A sum of squares for the XYZ model on an open chain of three sites

Each site has a spin ½ with Pauli matrices X, Y, Z, and a string is a product of these. Enclose the lowest eigenvalue E₀ of
  (a) H = −X₁X₂ − X₂X₃ − 4Y₁Y₂ − 4Y₂Y₃ + 3Z₁Z₂ + 3Z₂Z₃
  (b) H = −X₁X₂ − X₂X₃ − 2Y₁Y₂ − 2Y₂Y₃ + 3Z₁Z₂ + 3Z₂Z₃
  (c) H = −X₁X₂ − X₂X₃ + Y₁Y₂ + Y₂Y₃ + 3Z₁Z₂ + 3Z₂Z₃
  (d) H = 2X₁X₂ + 2X₂X₃ + 3Y₁Y₂ + 3Y₂Y₃ + 4Z₁Z₂ + 4Z₂Z₃

Bounds are rounded outwards (lower ones down, upper ones up). Percentages come from the rounded numbers as printed.

(a) Giving each term its own lowest eigenvalue, E₀ ≥ −16. The aim is to write the energy as a constant plus squares A†A, whose means cannot be negative. H is unchanged by the site permutation (1 3). Average the ground state over the group that this generates, and write ≃ between operators that then have equal means. Then H ≃ −2X₁X₂ − 8Y₁Y₂ + 6Z₁Z₂. In A†A, two strings with real coefficients leave a cross term only if they commute, and a relative factor i reverses that. Take
  A₁ = 12X₂ − 2X₃ − 9iY₁Z₂ − 6iY₂Z₃
    A₁†A₁ = 265 − 48X₂X₃ − 216Y₁Y₂ + 144Z₂Z₃ + 24Y₂Y₃ ≃ 265 − 48X₁X₂ − 192Y₁Y₂ + 144Z₁Z₂
Let W = A₁†A₁, and compare it with the energy term by term:
operator | coefficient in W | in 24H
X₁X₂ | −48 | −48
Y₁Y₂ | −192 | −192
Z₁Z₂ | 144 | 144
1 | 265 | 0
So 24H ≃ W − 265. As ⟨W⟩ ≥ 0, E₀ ≥ −265/24 ≥ −11.0417.

For an upper bound, take the state (unnormalized, with Z = 1 on ↑):
  |↑↑↑⟩ − 3|↑↓↓⟩ − 6|↓↑↓⟩ − 3|↓↓↑⟩ on sites 1, 2 and 3, with ⟨X₁X₂⟩ = ⟨X₂X₃⟩ = 6/11, ⟨Y₁Y₂⟩ = ⟨Y₂Y₃⟩ = 42/55, ⟨Z₁Z₂⟩ = ⟨Z₂Z₃⟩ = −7/11
This gives ⟨H⟩ = −6/11 − 6/11 − 4·(42/55) − 4·(42/55) + 3·(−7/11) + 3·(−7/11) = −606/55 ≤ −11.0181.

Hence −11.0417 ≤ E₀ ≤ −11.0181, a gap of 0.21% of the trial energy's depth below the spectrum's mean (at 0). Numerically (uncertified) E₀ ≈ −11.0193, so the lower bound has 95% of the slack.

(b) Term by term, E₀ ≥ −12. Average as before. Then H ≃ −2X₁X₂ − 4Y₁Y₂ + 6Z₁Z₂. Take
  A₁ = 8X₂ − 2X₃ − 7iZ₁Y₂ − 4iZ₂Y₃
    A₁†A₁ = 133 − 32X₂X₃ + 112Z₁Z₂ − 64Y₂Y₃ − 16Z₂Z₃ ≃ 133 − 32X₁X₂ + 96Z₁Z₂ − 64Y₁Y₂
Let W = A₁†A₁:
operator | in W | in 16H
X₁X₂ | −32 | −32
Y₁Y₂ | −64 | −64
Z₁Z₂ | 96 | 96
1 | 133 | 0
So 16H ≃ W − 133. Thus E₀ ≥ −133/16 = −8.3125.

For an upper bound, take the state:
  |↑↑↓⟩ + 3|↑↓↑⟩ + 2|↑↓↓⟩ + |↓↑↑⟩ + 6|↓↑↓⟩ + 2|↓↓↑⟩ on sites 1, 2 and 3, with ⟨X₁X₂⟩ = ⟨Y₁Y₂⟩ = ⟨X₂X₃⟩ = ⟨Y₂Y₃⟩ = 6/11, ⟨Z₁Z₂⟩ = ⟨Z₂Z₃⟩ = −9/11
This gives ⟨H⟩ = −6/11 − 6/11 − 2·(6/11) − 2·(6/11) + 3·(−9/11) + 3·(−9/11) = −90/11 ≤ −8.1818.

Hence −8.3125 ≤ E₀ ≤ −8.1818, a gap of 1.6% of the trial energy's depth below the spectrum's mean (at 0). Numerically E₀ ≈ −8.2262, so the lower bound has 66% of the slack.

(c) Term by term, E₀ ≥ −10. Average as before. Then H ≃ −2X₁X₂ + 2Y₁Y₂ + 6Z₁Z₂. Take
  A₁ = Y₂ + Y₃ + iZ₂X₃ + iX₂Z₃
    A₁†A₁ = 4 + 4Y₂Y₃ − 4X₂X₃ + 4Z₂Z₃ ≃ 4 + 4Y₁Y₂ − 4X₁X₂ + 4Z₁Z₂
Let W = A₁†A₁:
operator | in W | in 2H
X₁X₂ | −4 | −4
Y₁Y₂ | 4 | 4
Z₁Z₂ | 4 | 12
1 | 4 | 0
So 2H ≃ W − 4 + 8Z₁Z₂. As ⟨W⟩ ≥ 0 and no string's mean exceeds 1 in size, E₀ ≥ (−4 − 8)/2 = −6.

For an upper bound, take the state:
  |↓↑↓⟩ on sites 1, 2 and 3, with ⟨X₁X₂⟩ = ⟨Y₁Y₂⟩ = ⟨X₂X₃⟩ = ⟨Y₂Y₃⟩ = 0, ⟨Z₁Z₂⟩ = ⟨Z₂Z₃⟩ = −1
This gives ⟨H⟩ = 3·(−1) + 3·(−1) = −6. The bounds meet, so E₀ = −6.

(d) Term by term, E₀ ≥ −18. Average as before. Then H ≃ 4X₁X₂ + 6Y₁Y₂ + 8Z₁Z₂. Take
  A₁ = 3Y₁Z₂X₃ + 6Y₁X₂Z₃ + 5X₁Y₂Z₃ + 2iY₁Y₃
    A₁†A₁ = 74 + 36Y₂Y₃ − 12Z₂Z₃ + 60Z₁Z₂ + 24X₂X₃ ≃ 74 + 36Y₁Y₂ + 48Z₁Z₂ + 24X₁X₂
Let W = A₁†A₁:
operator | in W | in 6H
X₁X₂ | 24 | 24
Y₁Y₂ | 36 | 36
Z₁Z₂ | 48 | 48
1 | 74 | 0
So 6H ≃ W − 74. Thus E₀ ≥ −37/3 ≥ −12.3334.

For an upper bound, take the state:
  2|↑↓↓⟩ − 5|↓↑↓⟩ + 2|↓↓↑⟩ on sites 1, 2 and 3, with ⟨X₁X₂⟩ = ⟨Y₁Y₂⟩ = ⟨X₂X₃⟩ = ⟨Y₂Y₃⟩ = −20/33, ⟨Z₁Z₂⟩ = ⟨Z₂Z₃⟩ = −25/33
This gives ⟨H⟩ = 2·(−20/33) + 2·(−20/33) + 3·(−20/33) + 3·(−20/33) + 4·(−25/33) + 4·(−25/33) = −400/33 ≤ −12.1212.

Hence −12.3334 ≤ E₀ ≤ −12.1212, a gap of 1.8% of the trial energy's depth below the spectrum's mean (at 0). Numerically E₀ ≈ −12.1493, so the lower bound has 87% of the slack.